Temple and Schur bounds for Cu₄ as a square with coupled diagonals

All 4 sites are Cu²⁺ (s = 1/2). H = Σ J Sᵢ·Sⱼ over 6 bonds (model values, cm⁻¹):
J = 40 on 1–3
J = 30 on 2–4
J = 11 on 2–3
J = 10 on 1–2, 1–4, 3–4
Bound E(S), the lowest energy of total spin S, and find the ground state's spin.

Bounds are rounded outwards (lower ones down, upper ones up), and the terms of Schur's sum are rounded up. Errors and differences come from the printed numbers.

With S(…) summing spins, H is H₀ = 40 S₁·S₃ + 30 S₂·S₄ + 10 S(1,3)·S(2,4) plus V = S₂·S₃. If S(1,3) and S(2,4) have spins a and b, H₀ has Kambe's levels ε = 15 a(a+1) + 10 b(b+1) + 5 S(S+1) − 52.5. Also S₂·S₃ ≥ −(1/2)×(1/2 + 1) = −0.75.

By Weyl, a sector's nth level is at least its nth ε − 0.75; ρ is this bound for n = 2. Its first Kambe state has ⟨H⟩ = η ≥ E, where each bond of V adds J × projection factors × the dot product of the groups it joins. V's squared elements w to other states follow from 6j symbols, and only nonzero ones are listed. Temple gives E ≥ η − Σw/(ρ − η) if η < ρ. The Schur complement gives E ≥ L if L < ρ and Σ w/(ε − 0.75 − L) ≤ η − L.

S = 1, 3 multiplets: (a, b) = (0, 1) at ε = −22.5, (1, 0) at −12.5, (1, 1) at 7.5.
  η = −22.5 + 0 = −22.5, and ρ = −13.25.
  To (1, 0) at −12.5: w = 1/16 = 0.0625
  To (1, 1) at 7.5: w = 1/8 = 0.125
  Temple: E ≥ −22.5 − 0.1875/9.25 ≥ −22.5203.
  Schur: L = −22.51103 works, as 0.0625/9.26103 + 0.125/29.26103 ≤ 0.006749 + 0.004272 = 0.011021 ≤ 0.01103.

S = 0, 2 multiplets: (a, b) = (0, 0) at ε = −52.5, (1, 1) at −2.5.
  η = −52.5 + 0 = −52.5, and ρ = −3.25.
  To (1, 1) at −2.5: w = 3/16 = 0.1875
  Temple: E ≥ −52.5 − 0.1875/49.25 ≥ −52.5039.
  Schur: L = −52.5039 works, as 0.1875/49.2539 ≤ 0.00381 ≤ 0.0039.

Diagonalization certifies −22.510658 ≤ E(1) ≤ −22.510657. Errors from that upper end, relative to η − E ≈ −22.5 + 22.510657 = 0.010657, with Schur and Ritz keeping the lowest Kambe states exactly:
  Weyl: ≥ −23.25 (6938%)
  Temple: ≥ −22.5203 (90%)
  1 state: ≥ −22.51103 (3.5%), ≤ −22.5 (100%)
  2 states: ≥ −22.510734 (0.72%), ≤ −22.5062 (42%)

For other spins Weyl gives E(2) ≥ 26.75 from (1, 1). So S = 0 is lowest, by between −22.510658 + 52.5 = 29.989342 and −22.510657 + 52.5039 = 29.993243 cm⁻¹.